Weighted clusters for the spin-1 XXZ model on a bond-depleted face-centred cubic lattice, J = (1, 1, 1), Δ = 2

Spins 1 sit on an infinite face-centred cubic lattice with 2/9 of its bonds removed. Its 3D cell has three sites (A, B1, B2), and B1(−1,0,0) is B1 shifted by (−1,0,0) cells. Each cell's 14 bonds form three symmetry classes:
class 1, J₁ = 1: A–B1, A–B1(−1,0,0), A–B1(0,−1,0), A–B1(−1,−1,0), A–B2, A–B2(−1,0,0), A–B2(0,−1,0), A–B2(−1,−1,0) (making sheets)
class 2, J₂ = 1: B1–B2(0,0,1), B1–B2(1,0,1), B1–B2(0,1,1), B1–B2(1,1,1) (making sheets)
class 3, J₃ = 1: A–A(1,0,0), A–A(0,1,0) (making sheets)
H = Σ J (SˣᵢSˣⱼ + SʸᵢSʸⱼ + Δ SᶻᵢSᶻⱼ) counts each bond once, with Δ = 2 and ħ = 1. Bound the ground-state energy per site, e.

Bounds are rounded outwards (lower ones down, upper ones up), and the levels in the term-by-term sum down. Gaps and percentages come from the printed numbers.

Let t₁, t₂, t₃ be the means of ⟨SˣSˣ + SʸSʸ⟩ over each class and z₁, z₂, z₃ those of ⟨SᶻSᶻ⟩ over each class. Then e = (8/3)t₁ + (4/3)t₂ + (2/3)t₃ + (16/3)z₁ + (8/3)z₂ + (4/3)z₃. One bond splits by its total Sᶻ, with levels −1 ± √3, −2, −1, 1, 2. Term by term, e ≥ −(14/3) × 2.7321 = −12.7498.

Any state bounds e from above. These repeat a unit along the given cell vectors, perhaps with commuting or disjoint gates on top, so that interval arithmetic can evaluate them on the infinite lattice.
optimized unit | repeated by | e ≤
six unentangled spins | (1,1,2) (1,0,0) (0,1,0) | −6.6666
six spins with 28 commuting gates exp(−iθSᶻSᶻ), one a bond, in local axes | (1,1,2) (1,0,0) (0,1,0) | −6.8202
one 10-site and one 2-site cluster | (1,1,2) (1,1,0) (1,−1,0) | −6.7244
one 10-site and one 2-site cluster joined by four 3-site gates | (1,1,2) (1,1,0) (1,−1,0) | −6.7509

For Anderson's cluster bound, spread one cell's total couplings, 8 for t₁, 4 for t₂, 2 for t₃, 16 for z₁, 8 for z₂ and 4 for z₃, over the matching terms in a cluster, to make an operator W. Averaged over its symmetry copies, ⟨W⟩ = 3e in the ground state, so e ≥ λ/3 for its lowest eigenvalue λ. The weights can be tuned, and other terms added with weights that cancel over equivalent places, since neither changes that average. These are four of 28 clusters tried with tuned weights, each the best trade-off of bound and simplicity in its size range, except II, picked as a weaker contrast:
I, B1 with five of its eight neighbours: B1, A, A(1,0,0), A(0,1,0), A(1,1,0), B2(0,0,1)
II, a triangle with three of its 21 neighbours: A, B2, A(1,0,0), B2(0,−1,0), B1(0,−1,−1), B1(−1,−1,−1)
III, a square with three of its 22 neighbours: A, B1, B2(0,0,1), B1(−1,−1,0), A(−1,−1,0), A(−1,0,0), A(0,−1,0)
IV, B1 with its eight neighbours: B1, A, A(1,0,0), A(0,1,0), A(1,1,0), B2(0,0,1), B2(1,0,1), B2(0,1,1), B2(1,1,1)

The table has certified lower bounds on e, with the number of free weights in brackets. The gap is from a row's best bound to the best trial state's energy, relative to that energy's magnitude, 6.8202.
cluster | sites | bonds by class | equal weights | tuned weights | added one- and two-site terms | added three-site terms | gap | seconds
I | 6 | 4+1+4 | −7.1229 | −7.1229 (6) | −7.0695 (15) | −7.0695 (43) | 3.7% | 0.8
II | 6 | 4+4+1 | −7.1757 | none free | −7.0844 (4) | −7.0842 (9) | 3.9% | 1
III | 7 | 5+2+4 | −7.1767 | −7.0600 (10) | −7.0533 (22) | −7.0531 (61) | 3.4% | 3
IV | 9 | 4+4+4 | −6.9547 | none free | −6.8903 (1) | not run | 1.0% | 3
On IV, tuned weights close none of the gap from −6.9547 and added one- and two-site terms 48%.

Number the sites of IV from 1 to 9. Each row's terms share its weight evenly.
for | terms | weight
t₁ | 1–2, 1–3, 1–4, 1–5 | 8
t₂ | 1–6, 1–7, 1–8, 1–9 | 4
t₃ | 2–3, 2–4, 3–5, 4–5 | 2
z₁ | 1–2, 1–3, 1–4, 1–5 | 16
z₂ | 1–6, 1–7, 1–8, 1–9 | 8
z₃ | 2–3, 2–4, 3–5, 4–5 | 4
For total Sᶻ = 5, 6, 7, 8, 9, W's lowest levels are −18.2974, −19.8337, −20.8640, 3.0249, 28.0000, and no other sector goes below the least of them. Interval Cholesky factorization proves W ≥ −20.8640, so e ≥ −6.9547.

That optimum still tells apart operators that the lattice makes equivalent. Added terms equalize the set below.
added terms | mean beforehand | weight
(Sᶻ₁)² | 0.964 | −7.2
(Sᶻ₆)², (Sᶻ₇)², (Sᶻ₈)², (Sᶻ₉)² | 0.998 | 7.2
The six earlier weights are now 8, 4, 2, 16, 8, 4. With this rounding, W ≥ −20.6717, so e ≥ −6.8906, a gain of 0.0641. The table's −6.8903 comes from a separate certificate, with the weights tuned to seven decimals.

The best lower bound is the table's entry for IV with added one- and two-site terms, whose certificate isn't printed. So −6.8903 ≤ e ≤ −6.8202, which is 0.1536 to 0.2237 below the unentangled state's −6.6666.
uncertified mean | optimum of cluster IV | best trial state | difference × coefficient in e
t₁ | −0.1362 | −0.0811 | 0.1469
t₂ | −0.0757 | −0.0654 | 0.0137
t₃ | 0.0099 | 0.0131 | 0.0021
z₁ | −0.9760 | −0.9774 | −0.0075
z₂ | −0.9553 | −0.9791 | −0.0635
z₃ | 0.9901 | 0.9735 | −0.0221
The last column adds up to 0.0696, which differs from cluster IV's gap of 0.0701 owing to rounding.

Retuning cluster III, without added terms, at other values of Δ gives these bounds, beside some of its uncertified means:
Δ | e ≥ | z₁ | z₂ | z₃
0.5 | −3.8996 | −0.10 | −0.18 | −0.02
1 | −4.2208 | −0.20 | −0.38 | −0.16
1.5 | −5.5343 | −0.90 | −0.88 | 0.94
2.5 | −8.6468 | −0.97 | −0.96 | 0.98
3 | −10.2607 | −0.98 | −0.97 | 0.99
4 | −13.5284 | −0.99 | −0.99 | 0.99
Used as a trial state at another Δ, the original ground state has energy e + ((8/3)z₁ + (4/3)z₂ + (2/3)z₃)(Δ − 2), which can't be below that row's bound. Since e ≤ −6.8202, Δ = 4 gives (8/3)z₁ + (4/3)z₂ + (2/3)z₃ ≥ (−13.5284 + 6.8202)/2 ≥ −3.355 and Δ = 1 gives (8/3)z₁ + (4/3)z₂ + (2/3)z₃ ≤ (−4.2208 + 6.8202)/(−1) ≤ −2.599.